Bounds on the torsion barrier of HBOH⁻

HBOH⁻ is a chain H–B–O–H′ with dihedral angle τ (0° is cis), with z pointing from B to O and H in the yz plane on the +y side. The geometries, and the symmetries whose lowest states are wanted, are (each labelled in its own group):
τ | B–H | B–O | O–H′ | ∠HBO | ∠H′OB | state | configuration
0° | 1.32 Å | 1.42 Å | 0.97 Å | 105° | 112° | ¹A′ in Cs | 5a′² 1a″² 6a′² 7a′²
90° | 1.33 Å | 1.45 Å | 0.97 Å | 106° | 105° | ¹A in C₁ | 5a² 6a² 7a² 8a²
180° | 1.30 Å | 1.43 Å | 0.96 Å | 102° | 103° | ¹A′ in Cs | 5a′² 1a″² 6a′² 7a′²

At each geometry Ĥ is the Coulomb Hamiltonian of 8 electrons (8 more are frozen) in 8 orbitals: the highest occupied orbitals of restricted Hartree–Fock in aug-cc-pVDZ, and the virtual combinations that complete the STO-3G space by largest overlap. Its rounded integrals define a finite-basis problem, not the continuum one. Bound the energy differences, in mEh, from k Lanczos steps on each Hartree–Fock (HF) determinant. Bounds are rounded outwards. Widths are taken from the printed bounds; other table entries, intermediate steps and diagnostics use unrounded values.

As exceptions, Ritz differences, bounds on differences and percentages based on them come from bounds that are already rounded. The percentage after “at least” is rounded down.

Count each spectrum from its own HF energy (−100.656 Eh at 180°), so that the first Lanczos element is a₁ = 0. Later diagonal elements are a_k, and off-diagonal ones b_k. β is the second level rounded down, proved by an untimed Cholesky factorization of the whole matrix with its lowest state lifted. Percentages are the largest uncertified weights of excitations.
τ | HF energy | states | second level | β | largest part of b₁² | b₁ | a₂ | b₂
0° | 6.39946 | 924 | 78% 7a′ → 8a′ | 384 | 9.8% 6a′² → 9a′² | 207.35 | 1522.99 | 564.54
90° | 24.0118 | 1764 | 95% 8a → 9a | 128 | 9.3% 7a² → 11a² | 193.93 | 1491.16 | 517.47
180° | 0 | 924 | 43% 1a″ → 2a″ | 390 | 17% 6a′² → 9a′² | 207.79 | 1542.86 | 576.31

The lowest Ritz value U is an upper bound, and Temple's U − σ²/(β − U) a lower one. Lehmann's, the best from the same moments, is the lowest level after adding the diagonal element that makes β an eigenvalue. Take k = 2. At 180°, U = 1542.86/2 − √(1542.86²/4 + 207.79²) ≈ −27.49, with the residual σ = 576.31×27.49/√(207.79² + 27.49²) = 75.59, so Temple gives −27.49 − 75.59²/417.49 ≈ −41.2. Lehmann's extra element is 390 + 576.31²/(1542.86 − 390 + 207.79²/390) = 652.9, which gives −39.2. At 90°, U = 1491.16/2 − √(1491.16²/4 + 193.93²) ≈ −24.81, with the residual σ = 517.47×24.81/√(193.93² + 24.81²) = 65.67, so Temple gives −24.81 − 65.67²/152.81 ≈ −53.1. Lehmann's extra element is 128 + 517.47²/(1491.16 − 128 + 193.93²/128) = 289.6, which gives −50.0.

To enclose the difference between 90° and 180° (uncertified, 27.10), start from that of the HF energies, add a bound on the first one's correlation energy, and subtract the opposite bound on the second's. The correlation energies shown use Lehmann's bound:
k | ms | correlation, 180° | correlation, 90° | Ritz difference (no bound) | Temple | Lehmann | width/difference
1 | 3 | [−110.8, 0] | [−293.9, 0] | 24.0 | [−269.9, 134.9] | [−269.9, 134.9] | 15
2 | 5 | [−39.2, −27.4] | [−50.0, −24.8] | 26.6 | [−1.7, 40.5] | [1.4, 38.5] | 1.4
3 | 7 | [−33.1, −30.0] | [−34.6, −27.0] | 27.01 | [15.7, 31.7] | [19.4, 30.2] | 0.40
4 | 8 | [−32.1, −30.9] | [−31.2, −27.8] | 27.11 | [20.5, 29.6] | [23.7, 28.4] | 0.17
6 | 11 | [−31.63, −31.45] | [−28.95, −28.35] | 27.11 | [26.00, 27.54] | [26.51, 27.30] | 0.029
8 | 14 | [−31.557, −31.534] | [−28.538, −28.441] | 27.10 | [26.927, 27.159] | [27.007, 27.128] | 0.0045
10 | 16 | [−31.551, −31.547] | [−28.475, −28.457] | 27.10 | [27.068, 27.111] | [27.083, 27.106] | 0.00085

Against the uncertified −31.55 and −28.46, the printed upper bounds at k = 4 are off by 0.65 and 0.66, which cancel to 0.01 in their difference. In the enclosure they add, along with Lehmann's 0.55 and 2.74, to 4.6 before its own rounding. The first row to prove that 90° lies above 180° is k = 2. Correlation within this space raises the difference by at least 12%.

τ | largest weights (uncertified) | correlation, k = 10 | above 180° | kJ/mol | CCSD(T), kJ/mol
0° | 97% RHF | [−31.818, −31.815] | [6.128, 6.136] | [16.08, 16.12] | 18.6
90° | 97% RHF | [−28.475, −28.457] | [27.083, 27.106] | [71.10, 71.17] | 68.5
180° | 97% RHF | [−31.551, −31.547] | 0 | 0 | 0

No other symmetry of the same spin in this space falls below these bounds. So in this model any path from 180° through the 90° geometry climbs at least 71.10 kJ/mol; other paths are not bounded. The last column, uncertified, correlates the valence electrons in all of aug-cc-pVDZ. It puts 90° 3.7% below the middle of its interval.